Lowest energy at 3 flux quanta per cell in a square lattice with plane group p4mm

A spinless charge in the infinite plane has H = (−i∇ − A)² + V, with

V = 0.4 C₁ + 0.2 C₂ − 0.2 C₃
C₁ = cos x cos y
C₂ = cos 2x + cos 2y
C₃ = cos 2x cos y + cos x cos 2y

Lengths are in units of a/2π and energies of (2πħ/a)²/2m, for a square of side a. Reciprocal vectors G = (h, j) have integer entries, and |G|² = h² + j². The field B = curl A is uniform, and B times the cell's area is 2π × 3. Bound the bottom E₀ of the spectrum.

Bounds are rounded outwards (lower ones down, upper ones up) unless marked ≈, and the factors exp(−X/2) and √(1 − exp(−X)) below are rounded up. Percentages come from the printed numbers.

The cell's area is 4π², so B ≈ 0.4774648, and without V the Landau levels are (2n + 1)B. Term by term V ≥ −(0.4×1 + 0.2×2 + 0.2×2) = −1.2, and subdividing the cell proves V ≥ v = −0.431. Hence E₀ ≥ B + v ≥ 0.046. By the diamagnetic inequality, E₀ is also at least its value with no field, which plane waves put above −0.030. To mix the two, let K = (−i∇ − A)² ≥ B and write H = 0.8K + (0.2K + V). The bracket is at least the bottom of −0.2∇² + V, which plane waves put above −0.104. So E₀ ≥ 0.8B − 0.104 ≥ 0.277, better than either.

Let P project on the lowest Landau level. It turns a wave exp(iG·r) into exp(−X/2) times a unitary, with X = |G|²/2B. These are the waves of V and V²:

wave | G² | sum of coefficients' sizes ≤ | X | exp(−X/2) ≤
C₁ | 2 | 1 | 2.094 | 0.351
C₂ | 4 | 2 | 4.19 | 0.124
C₃ | 5 | 2 | 5.24 | 0.073
C₄ = cos x + cos y | 1 | 2 | 1.047 | 0.593
C₅ = cos 2x cos 2y | 8 | 1 | 8.38 | 0.016
C₆ = cos 3x + cos 3y | 9 | 2 | 9.425 | 0.009
C₇ = cos 3x cos y + cos x cos 3y | 10 | 2 | 10.5 | 0.006
C₈ = cos 3x cos 2y + cos 2x cos 3y | 13 | 2 | 13.6 | 0.002
C₉ = cos 4x + cos 4y | 16 | 2 | 16.8 | 0.001
C₁₀ = cos 4x cos y + cos x cos 4y | 17 | 2 | 17.8 | 0.001
C₁₁ = cos 3x cos 3y | 18 | 1 | 18.8 | 0.001
C₁₂ = cos 4x cos 2y + cos 2x cos 4y | 20 | 2 | 20.9 | 0.001

So ‖PVP‖ ≤ 0.4×0.351 + 0.4×0.124 + 0.4×0.073 = 0.2192. Each wave leaks out of the level with amplitude √(1 − exp(−X)), so the squared coupling to higher levels is at most (0.4×0.937 + 0.4×0.993 + 0.4×0.998)² ≤ 1.372. It's also at most ‖PV²P‖, and
V² = 0.1 + 0.18 C₁ + 0.05 C₂ − 0.08 C₃ − 0.08 C₄ + 0.12 C₅ − 0.04 C₆ + 0.1 C₇ − 0.08 C₈ + 0.03 C₉ − 0.04 C₁₀ + 0.02 C₁₁ + 0.01 C₁₂
makes that at most 0.1 + 0.18×0.351 + 0.1×0.124 + 0.16×0.073 + 0.16×0.593 + 0.12×0.016 + 0.08×0.009 + 0.2×0.006 + 0.16×0.002 + 0.06×0.001 + 0.08×0.001 + 0.02×0.001 + 0.02×0.001 ≤ 0.287. The two blocks of H are at least B − 0.2192 ≥ 0.2582 and 3B + v ≥ 1.0013. The 2×2 matrix with that diagonal and squared coupling 0.287 gives E₀ ≥ −0.023, which is no improvement. From above, the level's Gaussian state damps each wave by exp(−X). Centred at (0, 1)π, where C₁ ≈ −1.00, C₂ ≈ 2.00 and C₃ ≈ 0, it gives E₀ ≤ 0.435.

The unitaries for (1, 0) and (0, 1) commute up to exp(±2πi × 1/3), so they reduce to 3×3 clock and shift matrices, times phases exp(iθ₁) and exp(iθ₂). Now let P keep N levels. At each θ, Ritz's method gives an upper bound. Any E < (2N + 1)B + v is a lower one if no eigenvalue falls below it on subtracting [PV²P − (PVP)²]/[(2N + 1)B + v − E] (Schur). The best state's energy is stationary in θ, so a grid of half-spacing δ misses it by at most ½Σ|V(G)|(|h| + |j|)²δ² ≈ 3.40δ², an allowance that the lower bounds include.

N | (2N + 1)B + v | E₀ ≥ | E₀ ≤ | width/(B − E₀) | allowance for θ | time
1 | 1.00 | 0.280 | 0.353 | 55% | 0.0013 | 1.7 s
2 | 1.96 | 0.322 | 0.353 | 23% | 0.00014 | 0.7 s
4 | 3.87 | 0.338 | 0.353 | 11% | 0.00014 | 1.2 s
8 | 7.69 | 0.34421 | 0.34457 | 0.27% | 1.6×10⁻⁵ | 1.6 s
20 | 19.15 | 0.344272 | 0.344290 | 0.014% | 1.6×10⁻⁵ | 5.6 s

So 0.344272 ≤ E₀ ≤ 0.344290, and the lattice lowers the energy by between 0.133174 and 0.133193. The lowest level's upper bound alone finds 93% of the proved 0.133174. At other fields:

flux quanta | B | E₀ | B − E₀
0 | 0 | [−0.030, −0.029] | [0.029, 0.030]
2 | 0.3183 | [0.207, 0.208] | [0.110, 0.112]
3 | 0.4774648 | [0.344272, 0.344290] | [0.133174, 0.133193]
6 | 0.9549 | [0.784, 0.786] | [0.168, 0.171]